The Neumann gap of a polyomino of 19 squares

· · · A · · · ·
· · B C · · · ·
D · · E F · G H
I J K L M N O ·
· · · · P Q R ·
· · · · · S · ·

With ∂ψ/∂n = 0 on the boundary of these 19 unit squares, the continuum −∇² has λ₁ = 0. Bound λ₂. Refine the bounds with high-order elements.

Bounds are rounded outwards (lower ones down, upper ones up). Widths come from the printed bounds.

Let m be the mean of ψ on a square. Over adjacent pairs, Σ(m − m′)² ≤ ∫|∇ψ|², and the variance within the squares is at most ∫|∇ψ|²/π². Adding the variances between and within them gives 1/λ₂ ≤ 1/a + 1/π², where a is the gap of the squares' graph Laplacian.

Dropping EL, NQ and OR leaves a tree. Join every pair of squares by its path. By Cauchy–Schwarz, 19/a is at most the largest total length of the paths through one link.

link | smaller side | sizes | each side's summed distances to it | total length
LM | DIJKL | 5, 14 | 10, 33 | 5×14 + 14×10 + 5×33 = 375
FM | ABCEF | 5, 14 | 9, 34 | 5×14 + 14×9 + 5×34 = 366
KL | DIJK | 4, 15 | 6, 47 | 4×15 + 15×6 + 4×47 = 338
EF | ABCE | 4, 15 | 5, 48 | 4×15 + 15×5 + 4×48 = 327
MN | GHNO | 4, 15 | 6, 38 | 4×15 + 15×6 + 4×38 = 302
MP | PQRS | 4, 15 | 5, 39 | 4×15 + 15×5 + 4×39 = 291
JK | DIJ | 3, 16 | 3, 62 | 3×16 + 16×3 + 3×62 = 282
CE | ABC | 3, 16 | 2, 63 | 3×16 + 16×2 + 3×63 = 269
NO | GHO | 3, 16 | 3, 53 | 3×16 + 16×3 + 3×53 = 255
PQ | QRS | 3, 16 | 2, 54 | 3×16 + 16×2 + 3×54 = 242
IJ | DI | 2, 17 | 1, 78 | 2×17 + 17×1 + 2×78 = 207
GO | GH | 2, 17 | 1, 69 | 2×17 + 17×1 + 2×69 = 189
DI | D | 1, 18 | 0, 95 | 18 + 95 = 113
GH | H | 1, 18 | 0, 86 | 18 + 86 = 104
AC | A | 1, 18 | 0, 80 | 18 + 80 = 98
BC | B | 1, 18 | 0, 80 | 18 + 80 = 98
QR | R | 1, 18 | 0, 71 | 18 + 71 = 89
QS | S | 1, 18 | 0, 71 | 18 + 71 = 89

So a ≥ 19/375 and λ₂ ≥ 0.0504. The full Laplacian has the diagonal (1, 1, 3, 1, 3, 2, 2, 1, 2, 2, 2, 3, 4, 3, 3, 2, 4, 2, 1). With 0.0994 taken off it, the pivots are 0.901, 0.901, 0.680, 0.901, 1.43, 1.20, 1.90, 0.374, 0.790, 0.635, 0.326, −1.27, 5.04, 2.70, 1.27, 1.68, 2.71, 0.455, 0.0019. Only L's is negative, so a > 0.0994 and λ₂ ≥ 0.0984. From above, try a bilinear ψ with these corner values:

  ·   ·   ·   1   1   ·   ·   ·   ·
  ·   ·   1   1   1   ·   ·   ·   ·
 24  24   1   1   0  −1 −12 −13 −13
 23  21  14   4   0  −4 −10 −12 −13
 23  20  14   6  −2  −6  −9 −10   ·
  ·   ·   ·   ·  −6  −7  −9 −10   ·
  ·   ·   ·   ·   ·  −9  −9   ·   ·

Summed from A to S, ∫|∇ψ|² = (0 + 0 + 4 + 34 + 60 + 60 + 28 + 4 + 40 + 256 + 496 + 232 + 120 + 132 + 28 + 84 + 40 + 6 + 16)/6 = 820/3, ∫ψ² = (36 + 36 + 22 + 19060 + 84 + 84 + 4984 + 5854 + 17050 + 10840 + 3496 + 256 + 384 + 1956 + 3796 + 1032 + 2182 + 3252 + 2608)/36 = 19253/9 and ∫ψ = 1/4. Without its mean, ψ gives λ₂ ≤ 0.128. On triangles of diameter h, Crouzeix–Raviart elements with Liu's correction, and conforming linear ones, give these lower and upper bounds:

h | edges | lower | upper | width/upper | time
1 | 131 | 0.105 | 0.129 | 19% | 10 ms
1/2 | 490 | 0.1119 | 0.1210 | 7.5% | 20 ms
1/4 | 1892 | 0.1146 | 0.1182 | 3.0% | 30 ms
1/8 | 7432 | 0.1156 | 0.1171 | 1.3% | 0.3 s (also bounding λ₃ to λ₆)

The finest mesh also proves λ₃ ≥ ρ = 0.188. For a normalized trial state u of energy Λ < ρ and a field σ with div σ = −Λu and σ·n = 0 on the walls, let η² = ∫|σ − ∇u|². Lehmann–Goerisch gives 1/λ₂ ≤ 1/Λ + ρη²/(Λ²(ρ − Λ)).

degree | triangles | η² | lower | upper Λ | width/upper | time
2 | 76 | 0.0028 | 0.1112 | 0.1184 | 6.1% | 10 ms
3 | 340, graded | 3.6×10⁻⁵ | 0.116293 | 0.1163882 | 0.082% | 50 ms
4 | 604, graded | 1.0×10⁻⁶ | 0.1163603 | 0.11636301 | 0.0023% | 0.1 s